A donor in a prolate valley

The masses along x, y and z are 1, 1 and 10. In effective atomic units H = ½p_x² + ½p_y² + 0.05p_z² − 1/r. Enclose E, the second level with L_z = m = 0 and even parity under z → −z, in the 3D continuum.

Bounds are rounded outwards (lower ones down, upper ones up). Gaps and percentages come from the printed numbers.

Lowering every inverse mass to 0.1 leaves a Coulomb level with n = 2, so E ≥ −1/(2·0.1·2²) ≥ −1.2500.

To prove E ≥ ε, show that H − ε has at most one negative eigenvalue. For a share t of the kinetic energy, write H − ε = [t(p² + λ²)/2 − 1/r] + W. The bracket is diagonal in the Sturmians, which are Coulomb functions with the common exponent λ and ⟨1/r⟩ = 1. Its entries are tλn − 1, with n = radial nodes + ℓ + 1, so only the first few are negative. W is a sum of squares ‖Xψ‖². Projecting each Xψ on a few Sturmians can only lower it, and leaves a finite matrix (Bazley–Fox).

Take t = 0.1, λ = 2.95 and ε = −0.4352, so that W = 0.45(p_x² + p_y²) + 0.000075. Drop the last term, which is positive. Let c₁ to c₁₂ be ψ's coefficients on (nℓ) = 1s, 2s, 3s, 3d, 4s, 4d, 5s, 5d, 5g, 6s, 6d, 6g. The bracket is nonnegative on all others, and on these it gives
  −0.705c₁² − 0.41c₂² − 0.115c₃² − 0.115c₄² + 0.18c₅² + 0.18c₆² + 0.475c₇² + 0.475c₈² + 0.475c₉² + 0.77c₁₀² + 0.77c₁₁² + 0.77c₁₂².
Projected on n ≤ 5, the term in p_x² + p_y² adds
  0.8597(c₁ + (31√2/68)c₂ − (3√3/34)c₃ + (21√6/68)c₄ − (4/17)c₅ + (7/17)c₆ − (5√5/34)c₇ + (5√14/68)c₈ − (5√6/68)c₁₀ + (√21/34)c₁₁)²
  + 1.210(c₂ + (25√6/93)c₃ − (5√3/93)c₄ − (8√2/31)c₅ + (14√2/31)c₆ − (5√10/31)c₇ + (5√7/31)c₈ − (5√3/31)c₁₀ + (√42/31)c₁₁)²
  + 1.427(c₃ − (√2/10)c₄ + (3√3/10)c₅ − (3√3/50)c₆ − (√15/5)c₇ + (√42/10)c₈ − (3√2/10)c₁₀ + (3√7/25)c₁₁)²
  + 1.328(c₄ + (2√6/15)c₆ − (√21/21)c₈ + (2√105/21)c₉ − (√14/35)c₁₁ + (√42/21)c₁₂)²
  + 1.328(c₅ − (1/5)c₆ − (√6/3)c₁₀ + (2√21/15)c₁₁)²
  + 1.274(c₆ − (√21/14)c₁₁ + (5√7/14)c₁₂)².
The sum has the diagonal 0.155, 1.16, 1.86, 1.74, 2.10, 2.30, 1.74, 1.42, 1.74, 2.03, 1.63, 2.03. Eliminating c₁₂ down to c₁ gives the pivots 2.03, 1.54, 1.45, 1.66, 1.19, 0.887, 1.24, 0.926, 0.696, 0.288, 0.011, −1.26. With only one negative pivot, E ≥ −0.4352.

Now every square is projected on n ≤ N + 1 and ℓ ≤ max ℓ + 1. The upper bound is Rayleigh–Ritz's on n ≤ N, with its own λ, and both are checked in interval arithmetic.
N | max ℓ | functions | λ | t | lower | upper | gap/binding | seconds, given λ
2 | 1 | 2 | 3.5 | 0.099 | −0.65 | −0.17 | 1.6 | 0.02
3 | 2 | 4 | 3.5 | 0.098 | −0.62 | −0.208 | 1.4 | 0.02
5 | 4 | 9 | 3 | 0.09 | −0.41 | −0.263 | 0.50 | 0.02
7 | 6 | 16 | 2.5 | 0.099 | −0.331 | −0.284 | 0.16 | 0.02
10 | 9 | 30 | 3 | 0.067 | −0.3030 | −0.2939 | 0.031 | 0.02
14 | 10 | 54 | 3 | 0.066 | −0.2985 | −0.29617 | 0.0078 | 0.02
20 | 12 | 98 | 4 | 0.037 | −0.29719 | −0.29666 | 0.0018 | 0.03
28 | 15 | 168 | 5 | 0.023 | −0.296919 | −0.296786 | 4.5e-4 | 0.05
40 | 19 | 310 | 6 | 0.016 | −0.296841 | −0.2968185 | 7.6e-5 | 0.1
56 | 24 | 572 | 8 | 0.0092 | −0.2968257 | −0.2968209 | 1.6e-5 | 0.5
The binding energy obeys 0.2968209 ≤ −E ≤ 0.2968257, and relative gaps use its lower end. The earlier lower bounds fall short of the best upper one by 321% (heaviest mass) and 47% (the worked projection).

At N = 40 and ε = −0.296841, W = 0.492(p_x² + p_y²) + 0.042p_z² + 0.008841. Without the term in p_x² + p_y², the bound is −4.4; without p_z², the bound is −0.58.

Keeping only the lowest angular momenta, at N = 40 and the same λ, with t searched afresh:
max ℓ | its weight in ψ at N = 56 (uncertified) | lower | upper
0 | 0.7480 | −0.71 | −0.17
2 | 0.1675 | −0.46 | −0.243
4 | 0.0607 | −0.343 | −0.277
6 | 0.0177 | −0.3068 | −0.2906
8 | 0.0046 | −0.2992 | −0.2950

The best Ritz function's moments (uncertified) are ⟨1/r⟩ ≈ 0.594, ⟨x² + y²⟩ ≈ 5.21, ⟨z²⟩ ≈ 1.80, ⟨p_x² + p_y²⟩ ≈ 0.361 and ⟨p_z²⟩ ≈ 2.33.

Other levels, bounded the same way:
sector | level | lower | upper | level − E ≥ | ≤
m = 0, odd in z | 1 | −0.39538 | −0.39535 | −0.09856 | −0.09852
m = 1, even in z | 1 | −0.17378 | −0.17377 | 0.12304 | 0.12306
m = 1, odd in z | 1 | −0.11735 | −0.11733 | 0.17947 | 0.17950
m = 0, even in z | 1 | −0.92240 | −0.92238 | −0.62558 | −0.62555

Varying the mass along z:
mass along z | binding at least | at most
3 | 0.18477 | 0.18479
7 | 0.25776 | 0.25778
10 | 0.29682 | 0.29683
14 | 0.33816 | 0.33818